# Turning a rounded numerical certificate into a proof: one Zn–C σ bond and one unpaired electron of ZnC⁺ at 1.60 Å

ZnC⁺, with its nuclei 1.60 Å apart along z. We keep 3 electrons in 3 localized ROHF/def2-SVP orbitals of the doublet, and freeze the other 32. Filled in the mean field: 1 = σ(Zn–C). Half filled: 2 = p(C). Empty: 3 = σ*(Zn–C).

H = Σ h_pq E_pq + ½ Σ (pq|rs) (E_pq E_rs − δ_qr E_ps), where E_pq = a†_p↑ a_q↑ + a†_p↓ a_q↓. It is defined by these rounded integrals, in units of 5 millihartree, with h_pq = h_qp and (pq|rs) = (qp|rs) = (rs|pq). Any others are zero.
h11 = −396, h22 = −312, h33 = −224, h13 = 47
(11|11) = 114, (11|22) = 95, (11|33) = 93, (22|22) = 108, (22|33) = 85, (33|33) = 83
(12|12) = 12, (13|13) = 22, (23|23) = 5
(11|13) = −24, (22|13) = −25, (33|13) = −19
(12|23) = −3

Proved bounds are rounded outwards, and the gaps between them come from the printed numbers. Means, estimates and other approximate numbers below are rounded one at a time, so a list of them can miss its exact total in the last digit, and one that shows as zero may just be small.

Let E be the lowest energy of 3 electrons with total spin 1/2. A numerical solver can find a sum of squares that nearly equals H − L, but its output is inexact, so it proves nothing as it stands. The aim is to repair it while giving up as little of L as possible. We keep very few digits here, so that the cost of each step shows.

## A trial state

H is small enough to diagonalize numerically, so we use the ground state and its energy to choose a short trial state, allowing up to nine configurations and 30 determinants in all. For an upper bound, mix these configurations, where |2↑0⟩ means a†_1↑ a†_1↓ a†_2↑ acting on the vacuum, and so on:
φ1 = |2↑0⟩
φ2 = |0↑2⟩
φ3 = |↑↑↓⟩ − |↑↓↑⟩
The determinant |2↑0⟩ has the energy −2·396 − 312 + 114 + 2·95 − 12 = −812. By the Slater–Condon rules, the lower triangle of ⟨φi|H + 812|φj⟩ is
φ1: 0
φ2: 22, 300
φ3: 5, −9, 282
Take ψ = 50 φ1 − 4 φ2 − φ3. Then ⟨ψ|H + 812|ψ⟩ = −4290 and ⟨ψ|ψ⟩ = 2518, so E ≤ −812 − 4290/2518 ≤ −813.70.

## The solver's answer

Let e_pqrs = E_pq E_rs − δ_qr E_ps, n_p = E_pp and T_pq = E_pq + E_qp, with numbers in place of subscripts, as in e1123, let N count the electrons, and let S² be the square of their total spin. P_pp = a_p↓ a_p↑ and P_pq = a_q↓ a_p↑ + a_p↓ a_q↑ remove singlet pairs. R_pq = (√2 a_q↑ a_p↑, a_q↓ a_p↑ + a_q↑ a_p↓, √2 a_q↓ a_p↓) removes a triplet pair. S_pq = ½ a_p† σ a_q, with σ the Pauli matrices, is a spin vector. Products of vectors are summed over their components. We give the solver a small penalty, refined over three runs, that favours using fewer operators. The solver says that H − L ≈ Σ G_XY X†Y + Z, with L = −813.8, where
Z = (N − 3)(−218.1 + 51.3 n1 + 40.7 n2 + 41.8 n3 − 23.6 T13) − 5.4(S² − 0.75)
vanishes on the states in question. G should be positive semidefinite, which would make the first part a sum of squares. It has these blocks, shown by their lower triangles.

Block 1:
P11: 0
P22: 0.2, 4.2
P33: 0.2, 4.3, 4.4
P13: 0.4, 14.1, 14.6, 53.9

Block 2:
P11†: 9.6
P22†: 11.8, 14.5
P33†: 0.6, 0.7, 0
P13†: −13.7, −16.9, −0.8, 19.7

Block 3:
R13†: 15.3

Block 4:
E12: 6
E23: −0.2, 0
E32: −0.3, 0, 0

Block 5:
S11: 4.2
S13: −18.7, 187.8
S22: −0.6, 5.9, 0.2
S31: 1.4, −14.2, −0.4, 1.1
S33: −5.6, 13.2, 0.4, −1.1, 8.8

## What is wrong with it

First, the identity isn't exact. To find the error ε = H − L − Z − Σ G X†Y, put everything in normal order, using
P_pr†P_qs = e_pqrs + e_psrq, halved for each P with two equal indices
R_pr†R_qs = e_pqrs − e_psrq
E_qp†E_rs = e_pqrs + δ_qr E_ps
S_qp†S_rs = ¾ δ_qr E_ps − ¼ e_pqrs − ½ e_psrq
The adjoints of P and R give the same two-electron terms, along with one-electron terms and constants from their commutators. An operator and its adjoint have the same mean in a real state, so we count them together. For example, here are a few coefficients in H, less those in Z and in each block that has them:
e1113: −48 + 47.2 − 0.8 + 27.4 − 25.95 = −0.15
e1133: 93 − 95.8 − 53.9 − 19.7 − 15.3 + 91.65 = −0.05
e1313: 22 − 0.2 − 0.6 − 21.3 = −0.1
e1331: 22 − 5.4 − 53.9 − 19.7 + 15.3 + 41.625 = −0.075
e2222: 54 − 44.75 − 2.1 − 7.25 + 0.15 = 0.05
Altogether,
ε = 0.15 − 0.025 E11 + 0.3 E13 − 0.1 E22 − 0.1 E33 − 0.15 e1113 − 0.05 e1133 + 0.1 e1223 − 0.1 e1313 − 0.05 e1322 − 0.075 e1331 − 0.25 e1333 + 0.05 e2222 + 0.05 e3333

Second, an optimal G has eigenvalues at zero, and rounding pushes some of them below it. The blocks' lowest eigenvalues, rounded down and checked exactly, are −0.021, −0.049, 15.3, −0.022 and −0.052.

## The crudest repair

The mean of each E is at most 2 in size, and that of each e at most 4. Adding up the sizes of the coefficients gives ε ≥ 0.15 − 2·0.525 − 4·0.875 = −4.4. A block whose lowest eigenvalue is −η is at least −η Σ X†X, and each X†X is at most its largest eigenvalue:
block 1: Σ X†X ≤ 1 + 1 + 1 + 2 = 5
block 2: Σ X†X ≤ 1 + 1 + 1 + 2 = 5
block 4: Σ X†X ≤ 2 + 2 + 2 = 6
block 5: Σ X†X ≤ 0.75 + 1.5 + 0.75 + 1.5 + 0.75 = 5.25
So E ≥ −813.8 − 4.4 − 5·0.021 − 5·0.049 − 6·0.022 − 5.25·0.052 = −818.955.

## Using the number of pairs

That allows every term of ε to be as bad as the limits of 2 and 4 permit, all at once, although its mean in ψ is only about 0.02. A better way is to treat ε like a Hamiltonian. For a fixed number of particles it is a constant plus a sum over pairs, with its one-particle part shared among each particle's partners. So it is at least that constant, plus the number of singlet pairs times the lowest singlet eigenvalue of that two-particle matrix, and the same for triplets. Here the electrons form 1.5 singlet and 1.5 triplet pairs, and the 3 holes 1.5 and 1.5. With the eigenvalues rounded down,
by electrons, ε ≥ 0.15 − 1.5·0.218 − 1.5·0.1 = −0.327
by holes, ε ≥ −0.15 − 1.5·0.116 + 1.5·0.012 = −0.306

The same method applies to the sum of the terms −η Σ X†X, whose mean in ψ is about −0.21. By electrons, it is at least −0.245 − 1.5·0.062 + 1.5·0.015 = −0.3155. By holes, it is at least −0.105 − 1.5·0.12 − 1.5·0.032 = −0.333. So E ≥ −813.8 − 0.306 − 0.3155 = −814.4215.

## Letting the pair blocks absorb the errors

An error only matters in the directions where G is nearly zero. Elsewhere G can absorb it for nothing. The blocks of P and R are themselves a two-particle matrix for electrons, and those of their adjoints are one for holes. So add ε, and the terms −η Σ X†X of all the other blocks, to one of these before taking its lowest eigenvalues.
With block 1, by electrons, the sum is at least −0.095 − 1.5·0.233 − 1.5·0.074 = −0.5555.
With blocks 2 and 3, by holes, the sum is at least −0.255 − 1.5·0.165 − 1.5·0.002 = −0.5055.
So E ≥ −813.8 − 0.5055 = −814.3055.
We try the remaining repairs only by holes.

## Raising only the cheap diagonal entries

Adding η to every diagonal entry of a block costs η times the mean of Σ X†X. It may be cheaper to raise only the entries that its negative directions need, and among those to prefer an X†X with a small mean in ψ.
In block 1 the means are about 0.99, 0.00, 0.01 and 0.00. Adding 0.03 for P11 and 0.02 for P33 makes it positive.
In block 4 the means are about 0.01, 0.01 and 0.99. Adding 0.04 for E23 and 0.02 for E32 makes it positive.
In block 5 the means are about 0.00, 0.01, 0.75, 1.49 and 0.00. Adding 0.18 for S11, 0.04 for S22 and 0.04 for S31 makes it positive.
With these in place of the terms in η, the sum by holes is at least −0.2 − 1.5·0.182 − 1.5·0.063 = −0.5675. So E ≥ −813.8 − 0.5675 = −814.3675.

## Writing out the squares instead

Another way to make a block positive is to write it as explicit squares. Complete the square on its largest diagonal entry, round the coefficients, and repeat until only rounding errors are left. Squares are positive however they are rounded, and what is left of the block joins ε.
block 1: 53.9|P13 + 0.01 P11 + 0.26 P22 + 0.27 P33|² + 0.56|P22 + 0.11 P11 + 0.93 P33|²
block 4: 6|E12 − 0.03 E23 − 0.05 E32|²
block 5: 188|S13 − 0.1 S11 + 0.03 S22 − 0.08 S31 + 0.07 S33|² + 7.88|S33 − 0.54 S11 − 0.01 S31|²
With no terms in η, the sum by holes is then at least −0.17946 − 1.5·1.304 − 1.5·0.106 = −2.29446. So E ≥ −813.8 − 2.29446 = −816.09446.

## What each repair costs

| repair | loss from L, in millihartree |
| --- | --- |
| adding up the sizes | 25.8 |
| counting pairs | 3.11 |
| absorbing the errors | 2.53 |
| raising only the cheap entries | 2.84 |
| writing out the squares | 11.5 |

## Result

So, rounding outwards, −814.31 ≤ E ≤ −813.70 is proved for this Hamiltonian. The window is 0.61 wide (about 3.1 millihartree). Diagonalizing in floating point gives E ≈ −813.72, which isn't part of the proof.

# The same method for one C–O σ bond and one empty orbital of the cation [CH+]=NC=O with its C3–O bond stretched to 2.00 Å

The cation C₂H₂NO⁺ (SMILES [CH+]=NC=O, with its heavy atoms numbered from the left), with its C3–O bond stretched from 1.16 to 2.00 Å. We keep 2 electrons in 3 localized RHF/cc-pVDZ orbitals, and freeze the other 26. Filled in the mean field: 1 = σ(C3–O). Empty: 2 = p(C3), 3 = σ*(C3–O).

H = Σ h_pq E_pq + ½ Σ (pq|rs) (E_pq E_rs − δ_qr E_ps), where E_pq = a†_p↑ a_q↑ + a†_p↓ a_q↓. It is defined by these rounded integrals, in units of 10 millihartree, with h_pq = h_qp and (pq|rs) = (qp|rs) = (rs|pq). Any others are zero.
h11 = −144, h22 = −113, h33 = −76, h13 = −9
(11|11) = 63, (11|22) = 53, (11|33) = 42, (22|22) = 59, (22|33) = 31, (33|33) = 74
(12|12) = 7, (13|13) = 8, (23|23) = 1
(11|13) = 9, (22|13) = 10, (33|13) = −12
(12|23) = 2

Let E be the lowest energy of 2 electrons with total spin 0.

## A trial state

H is small enough to diagonalize numerically, so we use the ground state and its energy to choose a short trial state, allowing up to nine configurations and 30 determinants in all. For an upper bound, mix these configurations, where |200⟩ means a†_1↑ a†_1↓ acting on the vacuum, and so on:
φ1 = |200⟩
φ2 = |020⟩
φ3 = |002⟩
The determinant |200⟩ has the energy −2·144 + 63 = −225. By the Slater–Condon rules, the lower triangle of ⟨φi|H + 225|φj⟩ is
φ1: 0
φ2: 7, 58
φ3: 8, 1, 147
Take ψ = 50 φ1 − 6 φ2 − 3 φ3. Then ⟨ψ|H + 225|ψ⟩ = −3153 and ⟨ψ|ψ⟩ = 2545, so E ≤ −225 − 3153/2545 ≤ −226.23.

## The solver's answer

The solver says that H − L ≈ Σ G_XY X†Y + Z, with L = −226.28, where
Z = (N − 2)(−113.1 + 36.3 n1 + 20.1 n2 + 14.3 n3 + 9.9 T13) + 6.8 S²
vanishes on the states in question. G should be positive semidefinite, which would make the first part a sum of squares. It has these blocks, shown by their lower triangles.

Block 1:
P11: 0.7
P22: 4, 29.1
P33: 3.3, 7.1, 55.5
P13: 0, 6.7, −21.8, 14.8

Block 2:
n1: 0
E13: 0.2, 10
E31: 0, 0.6, 0
n3: 0, −0.2, 0, 0

Block 3:
E12: 13.6
E21: 1.5, 0.2
E23: −4.9, −0.5, 6.3
E32: 2.2, 0.2, −3.1, 1.5

Block 4:
S11: 0.1
S13: 1.5, 40.1
S22: 0, −0.5, 0
S31: −0.1, −2.4, 0, 0.1
S33: 0, −0.1, 0, 0, 0

## What is wrong with it

First, the identity isn't exact.
For example, here are a few coefficients in H, less those in Z and in each block that has them:
e1111: 31.5 − 31.2 − 0.35 + 0.075 = 0.025
e1113: 18 − 19.8 − 0.4 + 2.1 = −0.1
e1133: 42 − 47.2 − 14.8 + 20.1 = 0.1
e1331: 8 + 6.8 − 14.8 − 10 + 10.05 = 0.05
e1333: −24 − 19.8 + 43.6 + 0.4 − 0.15 = 0.05
Altogether,
ε = 0.08 − 0.05 E11 + 0.15 E13 − 0.075 E33 + 0.025 e1111 − 0.1 e1113 + 0.1 e1133 + 0.1 e1223 − 0.1 e1313 − 0.05 e1322 + 0.05 e1331 + 0.05 e1333 − 0.05 e2222 + 0.1 e2323 + 0.05 e3333

Second, an optimal G has eigenvalues at zero, and rounding pushes some of them below it. The blocks' lowest eigenvalues, rounded down and checked exactly, are 0.046, −0.044, −0.03 and −0.061.

## The crudest repair

Adding up the sizes of the coefficients gives ε ≥ 0.08 − 2·0.275 − 4·0.775 = −3.57. A block whose lowest eigenvalue is −η is at least −η Σ X†X, and each X†X is at most its largest eigenvalue:
block 2: Σ X†X ≤ 4 + 2 + 2 + 4 = 12
block 3: Σ X†X ≤ 2 + 2 + 2 + 2 = 8
block 4: Σ X†X ≤ 0.75 + 1.5 + 0.75 + 1.5 + 0.75 = 5.25
So E ≥ −226.28 − 3.57 − 12·0.044 − 8·0.03 − 5.25·0.061 = −230.93825.

## Using the number of pairs

That allows every term of ε to be as bad as the limits of 2 and 4 permit, all at once, although its mean in ψ is only about 0.04. A better way is to treat ε like a Hamiltonian. Here the electrons form 1 singlet and 0 triplet pairs, and the 4 holes 3 and 3. With the eigenvalues rounded down,
by electrons, ε ≥ 0.08 − 0.256 = −0.176
by holes, ε ≥ 0.18 − 3·0.173 − 3·0.08 = −0.579

The same method applies to the sum of the terms −η Σ X†X, whose mean in ψ is about −0.41. By electrons, it is at least −0.416. By holes, it is at least −0.352 − 3·0.107 + 3·0.013 = −0.634. So E ≥ −226.28 − 0.176 − 0.416 = −226.872.

## Letting the pair blocks absorb the errors

The blocks of P and R are themselves a two-particle matrix for electrons, and those of their adjoints are one for holes. So add ε, and the terms −η Σ X†X of all the other blocks, to one of these before taking its lowest eigenvalues.
With block 1, by electrons, the sum is at least 0.08 − 0.539 = −0.459.
So E ≥ −226.28 − 0.459 = −226.739.

## Raising only the cheap diagonal entries

In block 2 the means are about 3.93, 0.01, 1.96 and 0.01. Adding 0.02 for n1, 0.06 for E31 and 0.07 for n3 makes it positive.
In block 3 the means are about 0.03, 1.96, 0.01 and 0.03. Adding 0.05 for E32 makes it positive.
In block 4 the means are about 0.00, 0.01, 0.00, 1.47 and 0.00. Adding 0.11 for S22, 0.06 for S31 and 0.03 for S33 makes it positive.
With these in place of the terms in η, the sum by electrons is at least 0.08 − 0.431 = −0.351. So E ≥ −226.28 − 0.351 = −226.631.

## Writing out the squares instead

block 2: 10|E13 + 0.02 n1 + 0.06 E31 − 0.02 n3|²
block 3: 13.6|E12 + 0.11 E21 − 0.36 E23 + 0.16 E32|² + 4.54|E23 + 0.01 E21 − 0.51 E32|²
block 4: 40.1|S13 + 0.04 S11 − 0.01 S22 − 0.06 S31|²
With no terms in η, the sum by electrons is then at least 0.08 − 0.254 = −0.174. So E ≥ −226.28 − 0.174 = −226.454.

## What each repair costs

| repair | loss from L, in millihartree |
| --- | --- |
| adding up the sizes | 46.6 |
| counting pairs | 5.92 |
| absorbing the errors | 4.59 |
| raising only the cheap entries | 3.51 |
| writing out the squares | 1.74 |

## Result

So, rounding outwards, −226.46 ≤ E ≤ −226.23 is proved for this Hamiltonian. The window is 0.23 wide (about 2.3 millihartree). Diagonalizing in floating point gives E ≈ −226.28, which isn't part of the proof.

# The same method for 5 electrons in 4 orbitals of CH₃CH₂···F···OOH with F 1.56 Å from C2 and 1.92 Å from O9

The reacting complex CH₃CH₂···F···OOH, with F 1.56 Å from C2 and 1.92 Å from O9, in a straight line. Its heavy atoms lie in the xy plane. We keep 5 electrons in 4 atom-centred combinations of ROHF/6-31G orbitals of the doublet, and freeze the other 38. They are 1 = p(O9), 2 = sp(F→C2), 3 = sp(C2→F), 4 = pz(O9). Only the Coulomb integrals (pp|qq) and the larger exchange integrals (pq|pq) are kept, and the mean field of the others is included in h.

H = Σ h_pq E_pq + ½ Σ (pq|rs) (E_pq E_rs − δ_qr E_ps), where E_pq = a†_p↑ a_q↑ + a†_p↓ a_q↓. It is defined by these rounded integrals, in units of 10 millihartree, with h_pq = h_qp and (pq|rs) = (qp|rs) = (rs|pq). Any others are zero.
h11 = −255, h22 = −228, h33 = −136, h44 = −245, h12 = 5, h13 = −3, h23 = −32
(11|11) = 83, (11|22) = 27, (11|33) = 17, (11|44) = 72, (22|22) = 106, (22|33) = 46, (22|44) = 25, (33|33) = 70, (33|44) = 16, (44|44) = 78
(14|14) = 4

Let E be the lowest energy of 5 electrons with total spin 1/2.

## A trial state

H is small enough to diagonalize numerically, so we use the ground state and its energy to choose a short trial state, allowing up to nine configurations and 30 determinants in all. For an upper bound, mix these configurations, where |2↑↓↑⟩ means a†_1↑ a†_1↓ a†_2↑ a†_3↓ a†_4↑ acting on the vacuum, and so on:
φ1 = |2↑↓↑⟩ − |2↓↑↑⟩
φ2 = |220↑⟩
φ3 = |202↑⟩
φ4 = |↑2↓↑⟩ − |↓2↑↑⟩
φ5 = |↑↓2↑⟩ − |↓↑2↑⟩
The determinant |2↑↓↑⟩ has the energy −2·255 − 228 − 136 − 245 + 83 + 2·27 + 2·17 + 2·72 + 46 + 25 + 16 − 4 = −721. By the Slater–Condon rules, the lower triangle of ⟨φi|H + 721|φj⟩ is
φ1: 0
φ2: −64, −3
φ3: −64, 0, 87
φ4: −10, −6, 0, 68
φ5: 6, 0, 10, 64, 142
Take ψ = 40 φ1 + 50 φ2 + 18 φ3 + 5 φ4 − 3 φ5. Then ⟨ψ|H + 721|ψ⟩ = −335934 and ⟨ψ|ψ⟩ = 6092, so E ≤ −721 − 335934/6092 ≤ −776.14.

## The solver's answer

Here we let the solver use only the P and R and their adjoints. The solver says that H − L ≈ Σ G_XY X†Y + Z, with L = −776.17, where
Z = (N − 5)(−78.8 + 25.5 n1 + 0.2 n2 − 8.8 n3 + 24.8 n4 + 0.9 T12 − 1.1 T13 + 0.1 T23)
vanishes on the states in question. G should be positive semidefinite, which would make the first part a sum of squares. It has these blocks, shown by their lower triangles.

Block 1:
P11: 0
P22: 0.1, 28.7
P33: −0.3, −0.6, 64.8
P12: 0, 1.6, −2.5, 0.2
P13: 0, 0.6, 0.8, 0, 0
P23: 0, −17.7, −14.5, −0.4, −0.5, 14.3

Block 2:
P44: 1

Block 3:
R12: 0
R13: 0, 0.1
R23: 0.3, 0.7, 8.6

Block 4:
P11†: 31.9
P22†: −0.1, 76.9
P33†: 0.3, 0.6, 22.8
P44†: 4, 0, 0, 27.5
P12†: −0.9, −2.6, 2.5, 0, 0.4
P13†: 1.1, −0.6, 0.4, 0, 0, 0.1
P23†: 0, 17.7, 14.4, 0, 1, 0.1, 13

Block 5:
P14†: 12.9
P24†: −0.5, 0
P34†: 0.6, 0, 0

Block 6:
R12†: 0.6
R13†: −0.1, 0.1
R23†: −0.9, −1.1, 18.7

Block 7:
R14†: 8.9
R24†: −0.5, 0
R34†: 0.6, 0, 0

## What is wrong with it

First, the identity isn't exact.
For example, here are a few coefficients in H, less those in Z and in each block that has them:
e1122: 27 − 25.7 − 0.2 − 0.4 − 0.6 = 0.1
e1233: −1.8 + 1 − 1.4 − 0.2 + 2.2 = −0.2
e1322: 2.2 + 0.8 + 0.6 − 2 − 1.8 = −0.2
e1331: 0.1 − 0.1 + 0.1 = 0.1
e4444: 39 − 24.8 − 0.5 − 13.75 = −0.05
Altogether,
ε = 0.47 − 0.1 E11 − 0.2 E12 + 0.4 E13 − 0.2 E22 + 0.4 E23 − 0.1 E33 + 0.1 E44 + 0.05 e1111 + 0.1 e1122 − 0.1 e1144 + 0.2 e1222 − 0.2 e1231 − 0.2 e1233 + 0.2 e1244 − 0.2 e1322 + 0.1 e1331 − 0.2 e1333 − 0.2 e1344 − 0.2 e2223 − 0.2 e2344 − 0.05 e4444

Second, an optimal G has eigenvalues at zero, and rounding pushes some of them below it. The blocks' lowest eigenvalues, rounded down and checked exactly, are −0.07, 1, −0.02, −0.017, −0.048, −0.007 and −0.069.

## The crudest repair

Adding up the sizes of the coefficients gives ε ≥ 0.47 − 2·1.5 − 4·2.2 = −11.33. A block whose lowest eigenvalue is −η is at least −η Σ X†X, and each X†X is at most its largest eigenvalue:
block 1: Σ X†X ≤ 1 + 1 + 1 + 2 + 2 + 2 = 9
block 3: Σ X†X ≤ 6 + 6 + 6 = 18
block 4: Σ X†X ≤ 1 + 1 + 1 + 1 + 2 + 2 + 2 = 10
block 5: Σ X†X ≤ 2 + 2 + 2 = 6
block 6: Σ X†X ≤ 6 + 6 + 6 = 18
block 7: Σ X†X ≤ 6 + 6 + 6 = 18
So E ≥ −776.17 − 11.33 − 9·0.07 − 18·0.02 − 10·0.017 − 6·0.048 − 18·0.007 − 18·0.069 = −790.316.

## Using the number of pairs

That allows every term of ε to be as bad as the limits of 2 and 4 permit, all at once, although its mean in ψ is only about 0.35. A better way is to treat ε like a Hamiltonian. Here the electrons form 4 singlet and 6 triplet pairs, and the 3 holes 1.5 and 1.5. With the eigenvalues rounded down,
by electrons, ε ≥ 0.47 − 4·0.201 − 6·0.312 = −2.206
by holes, ε ≥ −0.33 − 1.5·0.167 − 1.5·0.068 = −0.6825

The same method applies to the sum of the terms −η Σ X†X, whose mean in ψ is about −0.72. By electrons, it is at least −1.826 + 6·0.12 = −1.106. By holes, it is at least −0.99 − 1.5·0.017 + 1.5·0.027 = −0.975. So E ≥ −776.17 − 0.6825 − 0.975 = −777.8275.

## Letting the pair blocks absorb the errors

The blocks of P and R are themselves a two-particle matrix for electrons, and those of their adjoints are one for holes. So add ε, and the terms −η Σ X†X of all the other blocks, to one of these before taking its lowest eigenvalues.
With blocks 1, 2 and 3, by electrons, the sum is at least −1.356 − 4·0.031 − 6·0.005 = −1.51.
With blocks 4, 5, 6 and 7, by holes, the sum is at least −1.32 + 1.5·0.202 + 1.5·0.201 = −0.7155.
So E ≥ −776.17 − 0.7155 = −776.8855.
We try the remaining repairs only by holes.

## Raising only the cheap diagonal entries

In block 1 the means are about 0.99, 0.42, 0.06, 1.36, 0.65 and 1.06. Adding 0.02 for P11, 0.22 for P22, 0.02 for P12 and 0.09 for P13 makes it positive.
In block 3 the means are about 4.06, 1.90 and 0.03. Adding 0.03 for R12 makes it positive.
With these in place of the terms in η, the sum by holes is at least −0.97 + 1.5·0.141 + 1.5·0.14 = −0.5485. So E ≥ −776.17 − 0.5485 = −776.7185.

## Writing out the squares instead

block 1: 64.8|P33 − 0.01 P22 − 0.04 P12 + 0.01 P13 − 0.22 P23|² + 28.7|P22 + 0.05 P12 + 0.02 P13 − 0.62 P23|²
block 3: 8.6|R23 + 0.03 R12 + 0.08 R13|²
With no terms in η, the sum by holes is then at least 0.16286 − 1.5·0.287 − 1.5·0.166 = −0.51664. So E ≥ −776.17 − 0.51664 = −776.68664.

## What each repair costs

| repair | loss from L, in millihartree |
| --- | --- |
| adding up the sizes | 141 |
| counting pairs | 16.6 |
| absorbing the errors | 7.16 |
| raising only the cheap entries | 5.49 |
| writing out the squares | 5.17 |

## Result

So, rounding outwards, −776.69 ≤ E ≤ −776.14 is proved for this Hamiltonian. The window is 0.55 wide (about 5.5 millihartree). Diagonalizing in floating point gives E ≈ −776.15, which isn't part of the proof.